Exactly solvable pieces for the SU(4) Heisenberg model on a partly triangle-decorated trellis lattice, J = (1, 1/2, 1/4, 3/4)

SU(4) spins, each with four colours, sit on the infinite trellis lattice with an extra site joined to both ends of each bond of one kind. Its 2D cell has three sites (A1, A2, B), and A1(1,0) is A1 shifted by (1,0) cells. Each cell's seven bonds form four symmetry classes:
class 1, J₁ = 1: A1–A1(1,0), A2–A2(1,0) (original bonds, making chains)
class 2, J₂ = 1/2: A1–A2(0,−1), A1–A2(1,−1) (original bonds, making chains)
class 3, J₃ = 1/4: A1–A2 (original bonds, making dimers)
class 4, J₄ = 3/4: A1–B, A2–B (making three-site paths)
H = Σ J Pᵢⱼ counts each bond once, and Pᵢⱼ swaps two sites' colours. Bound the ground-state energy per site, e.

Decimal bounds are rounded outwards (lower ones down, upper ones up). Gaps and percentages come from the printed numbers.

Let pₖ be the mean of ⟨P⟩ over class k. The classes have 2/3, 2/3, 1/3 and 2/3 bonds per site, so e = (2/3)p₁ + (1/3)p₂ + (1/12)p₃ + (1/2)p₄. An operator inequality on a small piece, averaged over its symmetry copies, constrains p₁, p₂, p₃ and p₄ in any state. Minimizing e under such constraints gives a lower bound. A piece's sites are numbered as listed. The sum C of all swaps within a set equals Σ (column − row) over the boxes of its Young diagram, which has at most four rows, and subsets' diagrams combine by the Littlewood–Richardson rule. Diagrams are given by row lengths, in the order of the C terms.

Single bonds allow −1 ≤ p₁, p₂, p₃, p₄ ≤ 1, so e ≥ −19/12, with the optimum p = (−1, −1, −1, −1).

Stars.
(a) On the four-arm star {A1, A2, B, A1(1,0), A1(−1,0)}, P₁₂+P₁₃+P₁₄+P₁₅ = C(1…5) − C(2…5) has minimum −3, at [2,1³] [2,1,1] (C = −5, −2), and next −2, for example at [2,2,1] [2,2] (C = −2, 0). Its bonds 1–4, 1–5 (class 1), 1–2 (class 3) and 1–3 (class 4) give 2p₁ + p₃ + p₄ ≥ −3, which the last optimum's −4 violates.
(b) The four-arm star {A1, B, A1(1,0), A1(−1,0), A2(0,−1)} has the levels of (a). Its bonds 1–3, 1–4 (class 1), 1–5 (class 2) and 1–2 (class 4) give 2p₁ + p₂ + p₄ ≥ −3, which the last optimum's −4 violates.
(c) On the five-arm star {A1, B, A1(1,0), A1(−1,0), A2(0,−1), A2(1,−1)}, P₁₂+P₁₃+P₁₄+P₁₅+P₁₆ = C(1…6) − C(2…6) has minimum −3, at [2,2,1,1] [2,2,1] (C = −5, −2) and [3,1³] [3,1,1] (C = −3, 0), and next −2, for example at [3,2,1] [3,2] (C = 0, 2). Its bonds 1–3, 1–4 (class 1), 1–5, 1–6 (class 2) and 1–2 (class 4) give 2p₁ + 2p₂ + p₄ ≥ −3, which the last optimum's −5 violates.
By p₄ ≥ −1, (a), (b) and (c), e = (1/6)p₄ + (1/12)(2p₁ + p₃ + p₄) + (1/6)(2p₁ + p₂ + p₄) + (1/12)(2p₁ + 2p₂ + p₄) ≥ −1/6 − 1/4 − 1/2 − 1/4 = −7/6, now at p = (−1, 0, 0, −1).

Simplices gain nothing, as p = (−1, 0, 0, −1) still satisfies both inequalities kept for these pieces: p₁ + 2p₂ ≥ −3, from equal weights on the triangle {A1, A1(−1,0), A2(0,−1)}; and p₃ + 2p₄ ≥ −3, from equal weights on the triangle {A1, A2, B}.

Complete multipartite pieces gain nothing, as p = (−1, 0, 0, −1) still satisfies both inequalities kept for these pieces: 2p₁ + 2p₃ ≥ −4, from equal weights on the square {A1, A2(1,0), A2, A1(1,0)} (opposite corners first); and 2p₁ + 2p₂ ≥ −4, from equal weights on the square {A1, A2(0,−1), A1(−1,0), A2(1,−1)} (opposite corners first).

Pieces with weighted inner bonds.
(d) On the triangle {B, A1, A2}, 2(P₁₂+P₁₃) − P₂₃ = 2C(1…3) − 3C(2,3) has minimum −3, at [1³] [1,1] (C = −3, −1) and [2,1] [2] (C = 0, 1), and next 3, for example at [2,1] [1,1] (C = 0, −1). Its bonds 2–3 (class 3) and 1–2, 1–3 (class 4), counted with their weights, give −p₃ + 4p₄ ≥ −3, which the last optimum's −4 violates.
The new optimum also rests on a piece of an earlier kind.
(e) On the six-arm star {A1, A2, B, A1(1,0), A1(−1,0), A2(0,−1), A2(1,−1)}, P₁₂+P₁₃+P₁₄+P₁₅+P₁₆+P₁₇ = C(1…7) − C(2…7) has minimum −3, at [2³,1] [2³] (C = −6, −3), [3,2,1,1] [3,2,1] (C = −3, 0) and [4,1³] [4,1,1] (C = 0, 3), and next −2. Its bonds 1–4, 1–5 (class 1), 1–6, 1–7 (class 2), 1–2 (class 3) and 1–3 (class 4) give 2p₁ + 2p₂ + p₃ + p₄ ≥ −3, which the last optimum's −3 just meets.
By p₁ ≥ −1, (e) and (d), e = (1/3)p₁ + (1/6)(2p₁ + 2p₂ + p₃ + p₄) + (1/12)(−p₃ + 4p₄) ≥ −1/3 − 1/2 − 1/4 = −13/12, now at p = (−1, −1/8, 0, −3/4).

Trial states give upper bounds.
A group of n sites, antisymmetrized in n colours, has P = −1 inside. Between groups of n and m sites with s colours in common, ⟨P⟩ = s/(nm).
Colour {A1, A1(1,0), B(1,0)} with 1,2,3, {A2, B, A2(1,0)} with 1,2,4, {A1(0,1), B(0,1), A1(−1,1)} with 1,3,4 and {A2(0,1), A2(−1,1), B(−1,1)} with 2,3,4, and repeat by (3,−1) and (1,1). Then p₁ = (4 × (−1) + 4 × 2/9)/8 = −7/18, p₂ = 2/9, p₃ = 2/9 and p₄ = (4 × (−1) + 4 × 2/9)/8 = −7/18, so e ≤ −13/36 < −0.3611.
Colour {A1, A1(1,0), A2(1,−1), B(1,−1)} with 1,2,3,4, {A2, A1(0,1), A2(1,0), B(1,0)} with 1,2,3,4 and {B} with 1, and repeat by (2,−1) and (1,1). Then p₁ = (2 × (−1) + 4 × 1/4)/6 = −1/6, p₂ = (4 × (−1) + 2 × 1/4)/6 = −7/12, p₃ = 1/4 and p₄ = (2 × (−1) + 4 × 1/4)/6 = −1/6, so e ≤ −53/144 < −0.3680.
Random colours have e = 19/48, and the second state gains 55/72 on that.

Each row keeps the pieces above it, except in the last column. Gaps run from the exact fractions above to the −53/144 of the second state, relative to that gain.
pieces added | inequalities kept for these pieces (the strongest for each left side) | e ≥ | gap | e ≥ from these and single bonds
single bonds | 8 | −1.5834 | 159% | −1.5834
stars | 29 | −1.1667 | 105% | −1.1667
simplices | 2 | −1.1667 | 105% | −1.5834
complete multipartite pieces | 2 | −1.1667 | 105% | −1.5834
pieces with weighted inner bonds | 60 | −1.0834 | 94% | −1.5834
Of the inequalities kept in all rows together, 84 aren't printed above, as no bound in the table needs them.

So −1.0834 ≤ e ≤ −0.3680. The second state leaves slack 5/6 in p₁ ≥ −1, 19/12 in (e) and 25/12 in (d). Multiplied by 1/3, 1/6 and 1/12, that is 39%, 37% and 24% of the gap of 103/144. With e ≤ −53/144, single bonds and the lettered inequalities force p₁ ≤ 0.823.

With unweighted pieces alone, the bound depends on the number of colours as follows:
colours | inequalities that decide | e ≥
2 | 2p₄ ≥ −1 (two-arm star); 2p₁ + p₄ ≥ −1 (three-arm star); p₁ + 2p₂ ≥ 0 (triangle); p₃ + 2p₄ ≥ 0 (triangle) | −7/24
3 | p₄ ≥ −1 (bond); 2p₁ + p₃ + p₄ ≥ −2 (four-arm star); 2p₁ + p₂ + p₄ ≥ −2 (four-arm star); 2p₁ + 2p₂ + p₄ ≥ −2 (five-arm star) | −5/6
4 | p₄ ≥ −1 (bond); 2p₁ + p₃ + p₄ ≥ −3 (four-arm star); 2p₁ + p₂ + p₄ ≥ −3 (four-arm star); 2p₁ + 2p₂ + p₄ ≥ −3 (five-arm star) | −7/6
5 | p₁ ≥ −1 (bond); p₄ ≥ −1 (bond); 2p₁ + 2p₂ + p₄ ≥ −4 (five-arm star); 2p₁ + 2p₂ + p₃ + p₄ ≥ −4 (six-arm star) | −4/3
6 | p₁ ≥ −1 (bond); p₂ ≥ −1 (bond); p₄ ≥ −1 (bond); 2p₁ + 2p₂ + p₃ + p₄ ≥ −5 (six-arm star) | −3/2
8 | p₁ ≥ −1 (bond); p₂ ≥ −1 (bond); p₃ ≥ −1 (bond); p₄ ≥ −1 (bond) | −19/12